Density-matrix bounds for BeS⁺ as its bond stretches, (5e, 7o)

The bond length is set to r = 1.6, 1.87, 2.2, 2.7, 3.2, 3.7 and 4.7 Å. At each point H is the Coulomb Hamiltonian of 5 electrons in the 7 natural orbitals of a ²B₁ CASSCF/cc-pVTZ solution, with 7 inner orbitals (5 a₁, 1 b₁, 1 b₂) kept full. This finite model is defined by its integrals in double precision, and its lower bounds say nothing about the continuum.

Orbitals at 1.87 Å (C2v labels; main atomic weights; outer means beyond the valence shells):
1 (b₂): S 3pπ
2 (a₁): σ on S; S 3p 60%, S 3s 30%
3 (b₁): S 3pπ
4 (b₂): partly outer π
5 (a₁): partly outer σ
6 (b₁): partly outer S dπ
7 (a₁): outer S dδ

E(r) is H's lowest doublet eigenvalue, in millihartree (mEh) from −411.854 hartree. The correlation energy will mean its depth below Φ, the high-spin determinant of these orbitals with most weight in that state. How do the lower bounds hold up along this path, and what do they prove about its shape?

Energy bounds are rounded outwards (lower ones down, upper ones up). The gaps and percentages that follow come from the printed numbers.

⟨H⟩ is linear in the one- and two-electron density matrices (the moments), so its minimum under conditions that every state obeys is a lower bound, here certified in interval arithmetic. The minimizing moments are called the optimum. With annihilators a, occupations n = a†a and their total N, ⟨B†B⟩ ≥ 0 for any linear combination B of monomials aa (D), a†a† (Q) or a†a (G). For aaa (T1) or a†aa (T2), the three-electron terms cancel in ⟨B†B + BB†⟩ ≥ 0. With S_z = S = 1/2, the sum rules are ⟨X(N↑ − 3)⟩ = ⟨X(N↓ − 2)⟩ = ⟨XS₊⟩ = 0 for X = 1 or a†a.

Full CI gives the trial state Ψ (²B₁), which is numerically exact, so the gaps below are the lower bounds' own slack.
r | natural occupations | weight of Φ | correlation energy | E ≤
1.6 Å | 1.97 1.95 0.99 0.03 0.02 0.02 0.01 | 0.96 | 63.0 | −32.470
1.87 Å | 1.97 1.95 0.99 0.03 0.02 0.02 0.01 | 0.95 | 64.0 | −63.612
2.2 Å | 1.96 1.94 0.99 0.04 0.03 0.02 0.01 | 0.95 | 65.3 | −34.796
2.7 Å | 1.97 1.75 1.00 0.25 0.02 0.01 0.01 | 0.84 | 75.1 | 18.753
3.2 Å | 1.98 1.43 1.00 0.56 0.01 0.01 0.00 | 0.64 | 106 | 41.022
3.7 Å | 1.98 1.22 1.00 0.77 0.01 0.01 0.00 | 0.50 | 139 | 48.826
4.7 Å | 1.98 1.05 1.00 0.94 0.01 0.01 0.00 | 0.40 | 181 | 51.793
At 3.7 Å and 4.7 Å, Φ is a poor reference. It may lie well above the Hartree–Fock determinant, which would make the relative gaps there look smaller.

Lower bounds, with each gap as a share of the correlation energy:
r | DQ | DQG | DQG+T1 | DQG+T1+T2
1.6 Å | −232.4 (317%) | −42.74 (16%) | −37.94 (8.7%) | −32.671 (0.32%)
1.87 Å | −269 (321%) | −73.99 (16%) | −69.17 (8.7%) | −63.817 (0.32%)
2.2 Å | −239 (313%) | −45.13 (16%) | −40.43 (8.6%) | −35.010 (0.33%)
2.7 Å | −113.8 (177%) | 10.88 (10%) | 14.10 (6.2%) | 18.558 (0.26%)
3.2 Å | −50.2 (86%) | 33.00 (7.6%) | 35.49 (5.2%) | 40.809 (0.20%)
3.7 Å | −30.1 (57%) | 40.54 (6.0%) | 42.67 (4.4%) | 48.616 (0.15%)
4.7 Å | −19.8 (40%) | 44.94 (3.8%) | 46.89 (2.7%) | 51.636 (0.087%)
mean seconds | 0.2 | 0.3 | 0.6 | 4.3

Next is the DQG optimum, uncertified. An eigenvalue is the least value of a condition's mean square over B with coefficients of norm 1 (– if above −10⁻⁵). At every point another doublet is so close that the optimum may resemble a mixture of states.
r | DQG gap | largest difference from Ψ's occupations | T1 eigenvalue | T2 eigenvalue | gap closed by T1
1.6 Å | 10.27 | 0.23 | −0.0087 | −0.013 | 47%
1.87 Å | 10.378 | 0.22 | −0.0080 | −0.013 | 46%
2.2 Å | 10.334 | 0.21 | −0.0072 | −0.012 | 45%
2.7 Å | 7.873 | 0.13 | −0.014 | −0.024 | 41%
3.2 Å | 8.022 | 0.38 | −0.0089 | −0.015 | 31%
3.7 Å | 8.286 | 0.44 | −0.011 | −0.016 | 26%
4.7 Å | 6.853 | 0.35 | −0.0089 | −0.013 | 28%

At 1.87 Å, where the DQG gap is largest in mEh, Ψ has the leading weights |2210000⟩ 0.954, |1111100⟩ 0.0073, |0212000⟩ 0.0054 (digits are occupations of that point's natural orbitals, in order). The DQG optimum violates T1, for example on orbitals 1, 3 [S 3pπ] and 7 [outer S dδ]. For B = a₇↑a₃↑a₁↑ (braces are anticommutators), {B†, B} = n₁↑n₃↑n₇↑ + (1−n₁↑)(1−n₃↑)(1−n₇↑) = 1 − n₁↑ − n₃↑ − n₇↑ + n₁↑n₃↑ + n₁↑n₇↑ + n₃↑n₇↑ has the mean 0.003 in Ψ, but −0.004 in that optimum. Alone, this inequality gives E ≥ −73.74, closing 2.4% of the gap.

That optimum also violates T2, for example on orbitals 1, 3 [S 3pπ], 4 [partly outer π], 6 [partly outer S dπ] and 7 [outer S dδ]. Take B₁ = a†₁↓a₇↑a₆↑ and B₂ = a†₄↓a₇↑a₃↑.
rounded mean of | Ψ | DQG
{B₁†, B₁} = (1−n₁↓)n₆↑n₇↑ + n₁↓(1−n₆↑)(1−n₇↑) = n₁↓ − n₁↓n₆↑ − n₁↓n₇↑ + n₆↑n₇↑ | 0.9665 | 0.7628
{B₂†, B₂} = n₃↑(1−n₄↓)n₇↑ + (1−n₃↑)n₄↓(1−n₇↑) | 0.0056 | 0.0019
{B₁†, B₂} = −[n₇↑ + (1−n₇↑)]a†₄↓a†₆↑a₃↑a₁↓ = −a†₄↓a†₆↑a₃↑a₁↓ | 0.0440 | 0.0599
In the last column the cross term's size exceeds the Cauchy–Schwarz limit √(0.7628×0.0019) = 0.0381. For B = B₁ − 9B₂, ⟨B†B + BB†⟩ = 0.7628 + 81×0.0019 − 18×0.0599 = −0.1615, against 0.6281 in Ψ. Alone, this 2×2 block gives E ≥ −73.94, closing 0.5% of the gap.

At 4.7 Å, Ψ has the leading weights |2210000⟩ 0.397, |2012000⟩ 0.343, |2111000⟩ 0.246. The DQG optimum violates T1, for example on orbitals 3 [S 3pπ] and 7 [outer S dπ]. For B = a₇↑a₃↓a₃↑, {B†, B} = n₃↑n₃↓n₇↑ + (1−n₃↑)(1−n₃↓)(1−n₇↑) = 1 − n₃↑ − n₃↓ − n₇↑ + n₃↑n₃↓ + n₃↑n₇↑ + n₃↓n₇↑ has the rounded mean 0.000 in Ψ, but −0.005 in that optimum. Alone, this inequality, the better of two tried, gives E ≥ 45.09, closing 2.2% of the gap.

One point's lower bound and another's upper bound enclose E(4.7 Å) − E(1.87 Å), which the trial energies put at 115.405.
conditions | at least | at most | width over that
DQG | 44.94 − (−63.612) = 108.552 | 51.793 − (−73.99) = 125.783 | 15%
DQG+T1 | 46.89 − (−63.612) = 110.502 | 51.793 − (−69.17) = 120.963 | 9.1%
DQG+T1+T2 | 51.636 − (−63.612) = 115.248 | 51.793 − (−63.817) = 115.61 | 0.31%
DQG proves that 1.87 Å is the lowest of these points in this orbital space, whereas DQ cannot rule out 1.6 Å, 2.2 Å or 2.7 Å.